Casimir inequalities for a spin-½ Heisenberg strip with four sites, one square and one hexagon per cell

Each cell n ∈ ℤ has spins aₙ, bₙ, cₙ and dₙ of length ½ (ħ = 1), and

H = Σₙ [aₙ·bₙ + aₙ·aₙ₊₁ + bₙ·cₙ + bₙ·bₙ₊₁ + cₙ·dₙ + dₙ·dₙ₊₁].

Bound the ground-state energy per cell, e, in exact rationals by adding angular momenta.

Bounds and percentage ranges are rounded outwards (lower ends down, upper ends up), but a fraction's decimal after ≈ is rounded to the nearest. The gap and percentages come from the printed bounds.

Averaged over n, let x = ⟨aₙ·bₙ⟩, y = ⟨aₙ·aₙ₊₁⟩, z = ⟨bₙ·cₙ⟩, u = ⟨bₙ·bₙ₊₁⟩, v = ⟨cₙ·dₙ⟩ and w = ⟨dₙ·dₙ₊₁⟩, so that e = x + y + z + u + v + w. A block here is two groups of spins, with one coupling inside each and one between them. The pairs in a group of total length A add up to [A(A + 1) − Σs(s + 1)]/2, and groups of lengths A ≥ B have a scalar product in [−B(A + 1), AB]. A block's lowest level is a linear inequality on the means, and a linear program combines these.

Single bonds give x ≥ −3/4, y ≥ −3/4, z ≥ −3/4, u ≥ −3/4, v ≥ −3/4 and w ≥ −3/4, so e ≥ −3/4 − 3/4 − 3/4 − 3/4 − 3/4 − 3/4 = −9/2 = −4.5.

Blocks of three spins:
- a₁·(b₁ + a₂) ≥ −½×(1 + 1), so x + y ≥ −1 (the last optimum had −3/2).
- c₁·(b₁ + d₁) ≥ −½×(1 + 1), so z + v ≥ −1 (was −3/2).
- b₂·(b₁ + b₃) ≥ −½×(1 + 1), so u ≥ −1/2 (was −3/4).
- d₂·(d₁ + d₃) ≥ −½×(1 + 1), so w ≥ −1/2 (was −3/4).
Then e = (x + y) + (z + v) + u + w ≥ −1 − 1 − 1/2 − 1/2 = −3. An optimal point is x = −1/2, y = −1/2, z = −1/2, u = −1/2, v = −1/2, w = −1/2.

Blocks of four spins:
- a₂·(a₁ + b₂ + a₃) ≥ −½×(3/2 + 1), so x + 2y ≥ −5/4 (was −3/2).
- b₁·(a₁ + c₁ + b₂) ≥ −½×(3/2 + 1), so x + z + u ≥ −5/4 (was −3/2).
- b₂·(b₁ + a₂ + b₃) ≥ −½×(3/2 + 1), so x + 2u ≥ −5/4 (was −3/2).
- b₂·(b₁ + c₂ + b₃) ≥ −½×(3/2 + 1), so z + 2u ≥ −5/4 (was −3/2).
- d₂·(d₁ + c₂ + d₃) ≥ −½×(3/2 + 1), so v + 2w ≥ −5/4 (was −3/2).
Then e = (1/2)(x + 2y) + (1/3)(x + z + u) + (1/6)(x + 2u) + (1/6)(z + 2u) + (1/2)(z + v) + (1/2)(v + 2w) ≥ −5/8 − 5/12 − 5/24 − 5/24 − 1/2 − 5/8 = −31/12 ≈ −2.5833. An optimal point is x = −5/12, y = −5/12, z = −5/12, u = −5/12, v = −7/12, w = −1/3.

Blocks of five spins:
- b₂·(b₁ + a₂ + c₂ + b₃) ≥ −½×(2 + 1), so x + z + 2u ≥ −3/2 (was −5/3).
Then e = (1/2)(x + 2y) + (1/2)(x + z + 2u) + (1/2)(z + v) + (1/2)(v + 2w) ≥ −5/8 − 3/4 − 1/2 − 5/8 = −5/2 = −2.5. An optimal point is x = −1/4, y = −1/2, z = −1/4, u = −1/2, v = −3/4, w = −1/4. Such blocks of six gain nothing in x, y, z, u, v and w alone.

All two-group blocks of up to six among nine consecutive spins (ordered a₁, b₁, c₁, d₁, a₂, …), with 26 unknowns, stay at −5/2.

From above, take products of blocks in which two groups at full length are coupled to their least total spin. The projection theorem gives the moments, and a bond between blocks has their product. Periods of 1 and 2 cells were searched.
- Single spins, repeated every two cells: point a₁, c₁, b₂, d₂ up and b₁, d₁, a₂, c₂ down. Then x = −1/4, y = −1/4, z = −1/4, u = −1/4, v = −1/4 and w = −1/4, so e ≤ −3/2 = −1.5.
- Pairs: nothing lower was found.
- Up to five spins, repeated every two cells: couple a₁ + b₂ (spin 1) with b₁ + a₂ (spin 1) to a singlet, so that, for example, ⟨a₁·b₁⟩ = −1/2; couple c₁ with d₁ to a singlet, so that ⟨c₁·d₁⟩ = −3/4; likewise c₂ with d₂. Then x = −1/2, y = (−1/2 + 0)/2 = −1/4, z = 0, u = (−1/2 + 0)/2 = −1/4, v = −3/4 and w = 0, so e ≤ −7/4 = −1.75.

Numerically, locally translation-invariant density matrices on 11 spins certify e ≥ −2.310 (1 s for the best cluster tried), and a matrix-product state of bond dimension 32 certifies e ≤ −2.198 (2 s). The gap between the rational bounds −5/2 and −7/4 is 0.750, about 34% of |e| ≈ 2.198. By the numerical bounds, the rational lower bound's own error is 25 to 41% of that gap.

The matrix-product state has x = −0.378, y = −0.366, z = −0.365, u = −0.297, v = −0.488 and w = −0.304 (uncertified). Its excess over −5/2, which includes its own error, is the sum of each inequality's slack times its multiplier:

inequality | slack | multiplier | product
x + 2y ≥ −5/4 | 0.140 | 1/2 | 0.070
x + z + 2u ≥ −3/2 | 0.163 | 1/2 | 0.082
z + v ≥ −1 | 0.147 | 1/2 | 0.074
v + 2w ≥ −5/4 | 0.154 | 1/2 | 0.077

These products, from the rounded means, add up to 0.303.

With coupling J on the w bonds, e = x + y + z + u + v + Jw. The inequalities above give:

J | optimal x, y, z, u, v, w | e ≥
0 to 1 | −1/4, −1/2, −1/4, −1/2, −3/4, −1/4 | −9/4 − (1/4)J
1 to 4 | −1/4, −1/2, −3/4, −1/4, −1/4, −1/2 | −2 − (1/2)J